Bounds on the lowest ²Σ⁺ and ⁴Σ⁺ levels of HeH₃²⁺ (line, R = 1.5 bohr)

Three electrons move in the continuum around fixed nuclei: He, H(1), H(2) and H(3) lie on a line in that order, with spacing R, where R = 1.5. In atomic units Ĥ = h₁ + h₂ + h₃ + 1/r₁₂ + 1/r₁₃ + 1/r₂₃, with h = −∇²/2 − 2/r_He − 1/r_H(1) − 1/r_H(2) − 1/r_H(3). Energies omit the nuclear repulsion, 2·1/1.5 + 2/1.5 + 1/3 + 2/3 + 2/4.5 ≈ 4.111. The point group is C∞v, of whose rotations about the z axis only multiples of 45° are used to sort the states. In each of the sectors ²Σ⁺ (totally symmetric) and ⁴Σ⁺, the levels are E₀ ≤ E₁ ≤ …, with each multiplet counted once. Enclose E₀.

Bounds are rounded outwards (lower ones and ρ down, upper ones up). Percentage gaps come from the printed numbers.

The simplest bound unites the centres. With the hydrogen-like g_A = −∇²/2 − 5/r_A, h = (2/5)g_He + (1/5)g_H(1) + (1/5)g_H(2) + (1/5)g_H(3), so dropping the repulsion and filling each g's shells gives at least −28.125 for doublets (1s² 2s) and −18.75 for quartets (1s 2s 2p). The states of h below −0.8 are counted by the eigenvalues above 1 of its Birman–Schwinger kernel. Expanding that in 1540 Sturmians, with a bound on the rest, shows that eigenvalue number 18 is at most 0.96, so there are only 17: 7×σ + 4×π + δ. Gaussian orbitals |i⟩ approximate those, and 5×σ + 3×π + δ more allow for correlation. Bounds on their residuals prove h ≥ Σ eᵢ|i⟩⟨i| − 0.8(1 − P), where P projects on all 30. These are the main ones used below, with their radius about the centre of charge, their mean inverse distance from each kind of centre (which shows where they sit) and their e:

orbital | √⟨r²⟩ | ⟨1/r_He⟩ | ⟨1/r_H(1)⟩ | ⟨1/r_H(2)⟩ | ⟨1/r_H(3)⟩ | e
1σ | 1.79 | 1.85 | 0.82 | 0.38 | 0.24 | −3.2941
2σ | 1.55 | 0.61 | 0.92 | 1.03 | 0.52 | −2.5122
3σ | 2.19 | 0.53 | 0.78 | 0.75 | 0.81 | −1.9570
1π | 2.17 | 0.54 | 0.60 | 0.44 | 0.29 | −1.5985
4σ | 2.9 | 0.44 | 0.54 | 0.63 | 0.70 | −1.3396
5σ | 3.0 | 0.50 | 0.43 | 0.43 | 0.29 | −1.3002
6σ | 3.5 | 0.44 | 0.41 | 0.34 | 0.34 | −1.0618
1δ | 3.2 | 0.33 | 0.37 | 0.33 | 0.26 | −0.9910

Without repulsion a configuration has its bare energy, the sum of its e. Bazley's projection restores part of the repulsion: by Cauchy–Schwarz, 1/r₁₂ is at least the operator that is (Q r₁₂ Q)⁻¹ on a set Q of orbital pairs and 0 elsewhere. One use of it is to split Ĥ into pairs, as half the sum of hᵢ + hⱼ + 2/rᵢⱼ. Each term is then above −5.034 (³Σ⁺) as a triplet and −5.095 (¹Σ⁺) as a singlet. That gives (3/4)(−5.034 − 5.095) ≥ −7.597 for doublets, which have on average 3/2 pairs of each kind, and (3/2)(−5.034) ≥ −7.551 for quartets, whose three pairs are all triplets. With the three projected repulsions kept together, a state with an electron outside P is only known to lie above the other two electrons' bound plus that electron's −0.8. That is a ceiling on the bounds, at −5.673 − 0.8 = −6.473 for doublets and −5.394 − 0.8 = −6.194 for quartets. With all pairs in Q, the sectors with the lowest bounds are:

sector | lowest configuration | bare | configurations | E₀ ≥
²Σ⁺ | (1σ)² 2σ | −3.2941 − 3.2941 − 2.5122 = −9.1004 | 1306 | −7.315
²Π | (1σ)² 1π | −3.2941 − 3.2941 − 1.5985 = −8.1867 | 1743 | ceiling
²Δ | (1σ)² 1δ | −3.2941 − 3.2941 − 0.9910 = −7.5792 | 1082 | ceiling
²Σ⁻ | 1σ (1π)² | −3.2941 − 1.5985 − 1.5985 = −6.4911 | 734 | ceiling
⁴Σ⁺ | 1σ 2σ 3σ | −3.2941 − 2.5122 − 1.9570 = −7.7633 | 526 | −6.538
⁴Π | 1σ 2σ 1π | −3.2941 − 2.5122 − 1.5985 = −7.4048 | 805 | ceiling
⁴Δ | 1σ 2σ 1δ | −3.2941 − 2.5122 − 0.9910 = −6.7973 | 484 | ceiling
⁴Σ⁻ | 1σ (1π)² | −3.2941 − 1.5985 − 1.5985 = −6.4911 | 414 | ceiling

The next bare energies in ²Σ⁺ are (1σ)² 3σ at −8.5452, 1σ (2σ)² at −8.3185 and (1σ)² 4σ at −7.9278. The next bare energies in ⁴Σ⁺ are 1σ 2σ 4σ at −7.1459, 1σ 2σ 5σ at −7.1065 and 1σ 2σ 6σ at −6.8681. With Q limited to pairs of the lowest orbitals (27 s in all), the ceiling and the first two levels' bounds are:

orbitals | ²Σ⁺ ceiling | E₀ ≥ | E₁ ≥ | ⁴Σ⁺ ceiling | E₀ ≥ | E₁ ≥
2 | −6.548 | −7.705 | −7.410 | −6.220 | −7.377 | −6.760
3 | −6.542 | −7.416 | −7.081 | −6.207 | −6.746 | −6.707
5 | −6.538 | −7.412 | −7.078 | −6.207 | −6.746 | −6.707
7 | −6.524 | −7.393 | −6.887 | −6.202 | −6.577 | −6.464
12 | −6.518 | −7.381 | −6.879 | −6.201 | −6.574 | −6.300
17 | −6.516 | −7.379 | −6.875 | −6.200 | −6.568 | ceiling
23 | −6.502 | −7.362 | −6.856 | −6.198 | −6.557 | ceiling
30 | −6.473 | −7.315 | −6.834 | −6.194 | −6.538 | ceiling

For a normalized ψ of K symmetrized correlated Gaussians, λ = ⟨Ĥ⟩ is an upper bound and r = (Ĥ − λ)ψ is the residual. If λ < ρ ≤ E₁, then (Ĥ − E₀)(Ĥ − ρ) ≥ 0, which gives Temple's E₀ ≥ λ − ‖r‖²/(ρ − λ). Even with half its kinetic energy, h is certified to stay above −6.1. So with T the electrons' kinetic energy and any s > 0, Ĥ + c ≥ (T + s)/2 for c = 18.3 + s/2. Dividing the product by Ĥ + c discounts the residual's short wavelengths, and gives the weighted bound E₀ ≥ λ − μ(ρ + c)/(ρ − λ) for a certified μ ≥ 2⟨r|(T + s)⁻¹|r⟩. Both norms are rounded up far enough to cover the rounding of λ.

²Σ⁺ has ρ = −6.834, s = 5 and c = 20.8:

K | λ | ‖r‖² | μ | Temple's bound | weighted bound | seconds
4 | −7.072 | 5.60 | 0.158 | −30.7 | −16.344 | 0.3
8 | −7.168 | 4.81 | 0.104 | −21.6 | −11.517 | 0.6
16 | −7.210 | 3.25 | 0.0518 | −15.86 | −9.135 | 1.4
32 | −7.234 | 2.31 | 0.0209 | −13.01 | −7.964 | 3.5
64 | −7.244 | 1.49 | 0.00785 | −10.88 | −7.512 | 11
128 | −7.2472 | 0.811 | 0.00219 | −9.21 | −7.3213 | 44
256 | −7.2480 | 0.431 | 0.000544 | −8.29 | −7.2664 | 170

In the last row ρ − λ = 0.4140, so the weighted bound subtracts 0.000544·13.966/0.4140 ≤ 0.0184.

⁴Σ⁺ has ρ = −6.194, s = 5 and c = 20.8:

K | λ | ‖r‖² | μ | Temple's bound | weighted bound | seconds
4 | −6.348 | 5.95 | 0.191 | −45.0 | −24.464 | 0.3
8 | −6.451 | 4.16 | 0.0897 | −22.7 | −11.549 | 0.6
16 | −6.490 | 2.88 | 0.0449 | −16.22 | −8.706 | 1.4
32 | −6.511 | 2.02 | 0.0188 | −12.89 | −7.378 | 3.6
64 | −6.520 | 1.06 | 0.00589 | −9.78 | −6.784 | 12
128 | −6.5231 | 0.644 | 0.00157 | −8.48 | −6.5928 | 46
256 | −6.5237 | 0.335 | 0.000387 | −7.54 | −6.5409 | 170

In the last row ρ − λ = 0.3297, so the weighted bound subtracts 0.000387·14.606/0.3297 ≤ 0.0172.

Here are the lower bounds together. In brackets is each one's gap to the best upper bound, relative to the ionization energy (the ion's ground energy, from a separate trial function, less this level's upper bound: −5.632 + 7.248 = 1.616 for ²Σ⁺) and the mean electron repulsion (1.170 for ⁴Σ⁺).

method | ²Σ⁺ | ⁴Σ⁺
united centres | −28.125 (1292%) | −18.75 (1045%)
bare | −9.1004 (115%) | −7.7633 (106%)
pairs | −7.597 (22%) | −7.551 (88%)
Bazley, 30 orbitals | −7.315 (4.1%) | −6.538 (1.2%)
Temple | −8.29 (64%) | −7.54 (87%)
weighted | −7.2664 (1.1%) | −6.5409 (1.5%)
E₀ ∈ | [−7.2664, −7.2480] | [−6.538, −6.5237]

⁴Σ⁺ − ²Σ⁺ is in [0.7100, 0.7427], and the first row whose bound on ⁴Σ⁺ proves that order is "Bazley, 30 orbitals". Adding at least 4.111 for the centres puts ²Σ⁺ above −3.156, at least 0.191 above separated ground-state He + H + H⁺ + H⁺ (at most −(2 − 5/16)² − 1/2 ≤ −3.347, by a screened 1s² trial function). Adding at least 4.111 for the centres puts ⁴Σ⁺ above −2.427, at least 0.573 above separated ground-state He⁺ + H + H + H⁺ (−2 − 1/2 − 1/2 = −3). The lowest doublet is ²Σ⁺, as the same methods give at least −6.473 in every other sector. The lowest quartet is ⁴Σ⁺, as the same methods give at least −6.194 in every other sector. The last trial functions have these means, which are not bounds (Σ runs over the electrons or their pairs, and equivalent centres are averaged):

state | kinetic energy | r₁₂ | Σ1/rᵢⱼ | Σ1/r_He | Σ1/r_H(1) | Σ1/r_H(2) | Σ1/r_H(3)
²Σ⁺ | 3.721 | 2.67 | 1.604 | 3.540 | 2.253 | 1.922 | 1.317
⁴Σ⁺ | 4.028 | 3.10 | 1.170 | 2.850 | 2.300 | 2.001 | 1.721